Quenched free energy of a disordered hard-core gas on a ladder

No two neighbouring sites of an infinite two-leg ladder may both be occupied. A step adds a rung, with weight u for a particle on the first leg, v for one on the second, or w if it is empty. Steps are independently of type A with w = 1 or B with w = 6, equally likely, and u = 1 and v = 1 throughout. Bound γ = lim ⟨ln Z⟩/N = −βf per step.

Bounds are rounded outwards (lower ones down, upper ones up), as are the least and greatest ratios below. Gaps come from the printed numbers.

The state is the last rung, 00, 10 or 01. From the old state (row) to the new (column), the transfer matrices are A = [1 1 1; 1 0 1; 1 1 0] and B = [6 1 1; 6 0 1; 6 1 0].

By Jensen, averaging Z itself bounds γ from above: (1/2)A + (1/2)B = [7 2 2; 7 0 2; 7 2 0]/2 has the characteristic polynomial 2λ³ − 7λ² − 16λ − 7 and top eigenvalue (9 + √137)/4 ≈ 5.1762, so γ ≤ 1.6441. Multiplying each type's matrix by some c > 0 only adds ⟨ln c⟩ to γ, but can improve this annealed bound (Morita). Annealing shifts the types' frequencies to 0.245 and 0.755, and c = (3, 1) counters that. It gives [9 4 4; 9 0 4; 9 4 0]/2, with eigenvalue (13 + √313)/4 ≈ 7.67295, and subtracting (1/2) ln 3 leaves γ ≤ 1.4884. Such weights on runs of 2, 3 and 4 steps give 1.4874796, 1.4874743 and 1.4874742. From below, ln Z is convex in the entries' logarithms, so each entry may be replaced by its geometric mean: [2.44949 1 1; 2.44949 0 1; 2.44949 1 0] has eigenvalue 4.0537, and γ ≥ 1.3996.

End the product of matrices with the column e = (4, 3, 3), which doesn't change γ. A step M after the k steps W multiplies Z by a weighted mean of the ratios of WMe's components to We's, whatever came earlier. So the mean logarithms of the least and greatest ratio bound γ.
k = 0: Ae = (10, 7, 7): 7/3 to 5/2; Be = (30, 27, 27): 15/2 to 9. So (1/2) ln(7/3) + (1/2) ln(15/2) ≤ γ ≤ (1/2) ln(5/2) + (1/2) ln 9, or 1.431 ≤ γ ≤ 1.557.
k = 1: AAe = (24, 17, 17): 12/5 to 17/7; ABe = (84, 57, 57): 57/7 to 42/5; BAe = (74, 67, 67): 37/15 to 67/27; BBe = (234, 207, 207): 23/3 to 39/5. So (1/4) ln(12/5) + (1/4) ln(57/7) + (1/4) ln(37/15) + (1/4) ln(23/3) ≤ γ ≤ (1/4) ln(17/7) + (1/4) ln(42/5) + (1/4) ln(67/27) + (1/4) ln(39/5), or 1.478 ≤ γ ≤ 1.495.
k = 2: AAAe = (58, 41, 41): 41/17 to 29/12; AABe = (198, 141, 141): 33/4 to 141/17; ABAe = (208, 141, 141): 47/19 to 52/21; ABBe = (648, 441, 441): 54/7 to 147/19; BAAe = (178, 161, 161): 161/67 to 89/37; BABe = (618, 561, 561): 309/37 to 561/67; BBAe = (578, 511, 511): 511/207 to 289/117; BBBe = (1818, 1611, 1611): 101/13 to 179/23. So 1.4865 ≤ γ ≤ 1.4887.
k = 3: AAAAe = (140, 99, 99): 70/29 to 99/41; AAABe = (480, 339, 339): 339/41 to 240/29; AABAe = (490, 349, 349): 245/99 to 349/141; AABBe = (1530, 1089, 1089): 363/47 to 85/11; ABAAe = (500, 339, 339): 125/52 to 113/47; ABABe = (1740, 1179, 1179): 393/47 to 435/52; ABBAe = (1600, 1089, 1089): 200/81 to 121/49; ABBBe = (5040, 3429, 3429): 381/49 to 70/9; BAAAe = (430, 389, 389): 215/89 to 389/161; BAABe = (1470, 1329, 1329): 8.254 to 735/89; BABAe = (1530, 1389, 1389): 255/103 to 463/187; BABBe = (4770, 4329, 4329): 7.716 to 795/103; BBAAe = (1390, 1229, 1229): 695/289 to 2.406; BBABe = (4830, 4269, 4269): 8.354 to 8.357; BBBAe = (4490, 3979, 3979): 2.469 to 2.470; BBBBe = (14130, 12519, 12519): 7.770 to 785/101. The unrounded ratios give 1.48731 ≤ γ ≤ 1.48760.

Gaps are relative to the plain annealed bound's excess over the last row's midpoint, 0.157.
k | sequences | γ ≥ | γ ≤ | gap | time
3 | 16 | 1.48731 | 1.48760 | 0.18% | <0.01 s
4 | 32 | 1.487458 | 1.487495 | 0.024% | <0.01 s
5 | 64 | 1.4874714 | 1.4874763 | 0.0031% | <0.01 s
6 | 128 | 1.48747386 | 1.48747449 | 0.00040% | <0.01 s

The periodic chain AB = [18 2 2; 12 2 1; 12 1 2] grows at 1.5153 per step, above γ. Long pure stretches, with eigenvalues 1 + √2 and (7 + √73)/2, give 1.4660, below γ.